Stretching zero-point energy of dinitrogen tetroxide

Consider the 5 bonds of dinitrogen tetroxide (SMILES O=[N+]([O-])[N+](=O)[O-]), with the dihedral O–N–N–O near 0°, leaving out all other motion: 1, 2, 3 and 4 are N–O (1.186 Å, a = 2.64 Å⁻¹); 5 is N–N (1.785 Å, a = 1.4 Å⁻¹). With Δrᵢ a bond's extension and aᵢ its Morse parameter, let xᵢ = aᵢΔrᵢ ∈ ℝ, pᵢ = −i∂/∂xᵢ and yᵢ = 1 − exp(−xᵢ). Wilson's kinetic matrix and B3LYP/def2-SVP force constants, rounded and without couplings under 0.4%, give symmetric matrices g and f. In cm⁻¹, H = p·gp + y·fy, with

p·gp = 15.7(p₁² + p₂² + p₃² + p₄²) + 4.72p₅² − 12(p₁p₂ + p₃p₄) − 3.4(p₁p₅ + p₂p₅ + p₃p₅ + p₄p₅),
y·fy = 47500(y₁² + y₂² + y₃² + y₄²) + 17600y₅² + 11000(y₁y₂ + y₃y₄) + 2100(y₁y₃ + y₂y₄) + 3200(y₁y₄ + y₂y₃) + 2300(y₁y₅ + y₂y₅ + y₃y₅ + y₄y₅).

Bound its lowest eigenvalue E. All claims are about this model, not about experiment.

Bounds, including any figure marked "at least", are rounded outwards (lower ones down, upper ones up); within lower bounds, ε and d·η/2 are rounded up, and the bonds' energies down, while the full N is shrunk slightly. The percentages below come from the printed numbers.

Uncoupled, each bond would be a Morse oscillator with energy √(gᵢᵢfᵢᵢ) − gᵢᵢ/4, in all 4·859.643 + 287.042 = 3725.614. Since |2gᵢⱼpᵢpⱼ| ≤ ε(gᵢᵢpᵢ² + gⱼⱼpⱼ²) for ε = |gᵢⱼ|/√(gᵢᵢgⱼⱼ), and likewise for f, paying for the cross terms leaves the shares (0.419, 0.419, 0.419, 0.419, 0.208) of the gᵢᵢ and (0.787, 0.787, 0.787, 0.787, 0.84) of the fᵢᵢ. So E ≥ 4·494.25 + 120.23 = 2097.23, and with one quantum in bond 5 the next level is at least 2336.21.

Completing a square with any vector field F(x) gives p·gp ≥ div F − F·g⁻¹F. Take F = N(y − η) for a matrix N with diagonal d, so that div F = Σdᵢ(1 − yᵢ), and put η = f⁻¹d/2. What remains is a quadratic form, and

E ≥ tr N − d·η/2 whenever f − Nᵀg⁻¹N ⪰ 0.

For N = diag(627.2, 627.2, 627.2, 627.2, 108.4) that matrix has the pivots 14700, 9070, 13200, 4440, 67.4, and E ≥ 2617.2 − 7.12. The choice N = √(gf) makes the matrix vanish. Its trace is half the sum of the harmonic frequencies 494.1, 1397.7, 1478.1, 1896.8, 1921.8, which before their rounding is at least 3594.26. It has d = (833.20, 833.20, 833.20, 833.20, 261.47) and η = (0.00737, 0.00737, 0.00737, 0.00737, 0.00550), whose unrounded values give d·η/2 ≤ 13.01. A rounded version that passes the test exactly is N = [833.19, −121.45, 3.32, 9.57, −19.03; −121.45, 833.19, 9.57, 3.32, −19.03; 3.32, 9.57, 833.19, −121.45, −19.03; 9.57, 3.32, −121.45, 833.19, −19.03; −90.43, −90.43, −90.43, −90.43, 261.47], which gives 3581.22.

From above, take the product of exp(−bᵢ(1 − mᵢ)xᵢ + bᵢyᵢ), with b = (55, 55, 55, 55, 61.06) and means ⟨y⟩ = m = (0.00763, 0.00763, 0.00763, 0.00763, 0.00619). Its energy is 1857.03 (kinetic) + 1857.32 (variances) + 14.07 (m·fm). Ritz's method multiplies it by polynomials in y. Each distance below is to the best opposite bound, 3581.25 or 3581.79, relative to the anharmonic correction 13.01.

method | bound | distance | time
N diagonal | ≥ 2610.08 | 7470% | 20 ms
N on bonds that meet (17 entries) | ≥ 3558.1 | 182% | 30 ms
N full (25 entries) | ≥ 3581.25 | 4.2% | 8 ms
degree 0 (1 function) | ≤ 3728.5 | 1130% | 30 ms
degree 2 (21 functions) | ≤ 3594.9 | 105% | 30 ms
degree 4 (126 functions) | ≤ 3583.1 | 14% | 50 ms
degree 6 (462 functions) | ≤ 3581.91 | 5.1% | 50 ms
degree 8 (1287 functions) | ≤ 3581.79 | 4.2% | 80 ms

Temple's inequality cannot start, since 2336.21 is 1250 below the trial energy. So 3581.25 ≤ E ≤ 3581.79 for dinitrogen tetroxide, and the uncoupled value is too high by at least 140.

Forcing some entries of N to zero, and maximizing its trace again, shows what the 4 kinds of pair with the largest |NᵢⱼNⱼᵢ| are worth; the loss is the fall in the lower bound. Couplings are relative to the geometric mean of the diagonal, and the correlation of the y's is the Ritz state's.

pairs | bonds | in g | in f | correlation | loss
(1,2) (3,4) | N–O, N–O | −0.382 | 0.116 | −0.253 | 480
(1,5) (2,5) (3,5) (4,5) | N–O, N–N | −0.197 | 0.040 | −0.116 | 220
(1,4) (2,3) | N–O, N–O | 0 | 0.034 | −0.014 | 19
(1,3) (2,4) | N–O, N–O | 0 | 0.022 | −0.006 | 3.7

Gaps and ratios use the printed bounds unless stated. Intermediate decimals and uncertified values are each rounded from full precision. The final lower bound is that of the full N, kept to eight decimals. The rounded N that is printed proves less.